Dicke model of 4 + 50 + 1 qubits with a diamagnetic term

Qubits with Pauli matrices X, Y, Z form groups of N = 4, 50 and 1, and Σₛ sums over group s. They couple to an untruncated mode through q = a + a† and yₛ = ΣₛXᵢ/√Nₛ. In units of a's quantum,
H = a†a + 0.125Σ₁Zᵢ + 0.75Σ₂Zᵢ + Σ₃Zᵢ + 0.1q² + 0.5qy₁ + 0.5qy₂ + 0.2qy₃.
Enclose the ground energy E over all spin sectors, and ⟨q²⟩.

Bounds are rounded outwards (lower ones down, upper ones up), and product states' energies are rounded up. Gaps come from the printed numbers.

With |A|² = A†A, a†a = |a − a†|²/4 + q²/4 − 1/2, so the commuting coordinates x = (q, y₁, y₂, y₃) have the potential xᵀKx/4, with K = [1.4, 1, 1, 0.4; 1, 0, 0, 0; 1, 0, 0, 0; 0.4, 0, 0, 0]. The qubits' splittings are Δ = 0.25, 1.5, 2. If each group were an oscillator (Holstein–Primakoff), the squared frequencies would be the eigenvalues of diag(1, 0.25, 1.5, 2)(K + diag(0, 0.25, 1.5, 2)), so z⁴ − 7.7125z³ + 16.158125z² − 5.313125z − 1.8825 = 0 and z ≈ −0.209, 0.712, 3.04, 4.17. A negative root means that ⟨X⟩ = 0 is unstable at large N, so there is no estimate. A product state with ⟨X⟩ = 0.985, 0.261, 0.498, and each mode in its best Gaussian state, gives E ≤ −39.9403. Ritz's method on 910 permutation-symmetric states about it gives E ≤ −40.0393, a gain of C ≈ 0.0990.

From below, subtract |A|²/4 for one operator A on each mode and each qubit, as if the ground state were a Gaussian in x.
For a: A = (a − a†) + 1.065q + 1.121y₁ + 0.414y₂ + 0.147y₃. Its commutator leaves (1.065 − 1)/2 = 0.0325.
For a qubit of group 1: A = −icY + 1.205(X − y₁/√4) + (0.083q + 0.165y₁ − 0.025y₂ − 0.007y₃)/√4. Its own X has the weight 1.205 + (0.165 − 1.205)/4 = 0.945, so c = 0.25/0.945 ≈ 0.26455 makes the commutator supply 0.125Z. In the sum over the group, Σ(X − y/√N)² = N − y² and its cross terms cancel, so the group costs 4(c² + 1.205²)/4 ≤ 1.5221.
For a qubit of group 2: A = −icY + 1.249(X − y₂/√50) + (0.48q − 0.392y₁ + 1.177y₂ − 0.023y₃)/√50. Its own X has the weight 1.249 + (1.177 − 1.249)/50 = 1.24756, so c = 1.5/1.24756 ≈ 1.202347, and the cost is 50(c² + 1.249²)/4 ≤ 37.5705.
For the single qubit: A = −icY + 0.168q − 0.114y₁ − 0.022y₂ + 1.52y₃, with c = 2/1.52. Adding 1.528²(y₃² − 1)/4 = 0 makes its cost (c² + 1.528²)/4 ≤ 1.0166.
Let W's rows be the linear forms in x that end each A. What is left of K is
K + diag(0, 1.205², 1.249², 1.528²) − WᵀW = [0.000262, −0.000248, −0.000099, −0.000294; −0.000248, 0.001499, −0.001093, 0.000632; −0.000099, −0.001093, 0.002167, −0.000522; −0.000294, 0.000632, −0.000522, 0.002197].
That is positive semidefinite, with the nonzero pivots 2.6e-4, 0.0013, 0.0010, 0.0017, so E ≥ 0.0325 − 1.5221 − 37.5705 − 1.0166 = −40.0767.

With more digits, and with parts of W left out:
restriction | lower bound | gap/C | time
no x in the mode's A (adiabatic) | −40.532 | 5.0 | 60 ms
W diagonal | −41.621 | 16 | 20 ms
no q in the qubits' A | −40.193 | 1.6 | 20 ms
no y in the mode's A | −40.503 | 4.7 | 30 ms
no restriction | −40.0723 | 0.33 | 20 ms

Re-optimized squares give H + 0.05q² ≥ −39.7084 and H − 0.05q² ≥ −40.6792. Subtracting E ≤ −40.0393 and dividing shows 6.618 ≤ ⟨q²⟩ ≤ 12.798 in the ground state, where a's vacuum has 1.

With one thing changed, and C taken afresh in each row:
change | product state's ⟨X⟩ | its energy | oscillator estimate | E | gap/C
mode–qubit couplings × 0.25 | 0, 0, 0 | −38.908392 | −38.924083 | [−38.923937, −38.923926] | 7.1e-4
× 0.5 | 0, 0, 0 | −38.90839 | −38.99344 | [−38.98385, −38.98309] | 0.010
× 0.75 | 0.9, 0.097, 0.202 | −39.090 | unstable | [−39.211, −39.189] | 0.22
× 1.5 | 0.999, 0.762, 0.928 | −48.765 | unstable | [−48.913, −48.831] | 1.2
× 2 | 1, 0.923, 0.981 | −71.352 | unstable | [−71.470, −71.383] | 2.8
each N × 4 | 0.985, 0.261, 0.498 | −160.036 | unstable | [−160.161, −160.134] | 0.28
each N × 20 | 0.985, 0.261, 0.498 | −800.546 | unstable | [−800.671, −800.644] | 0.28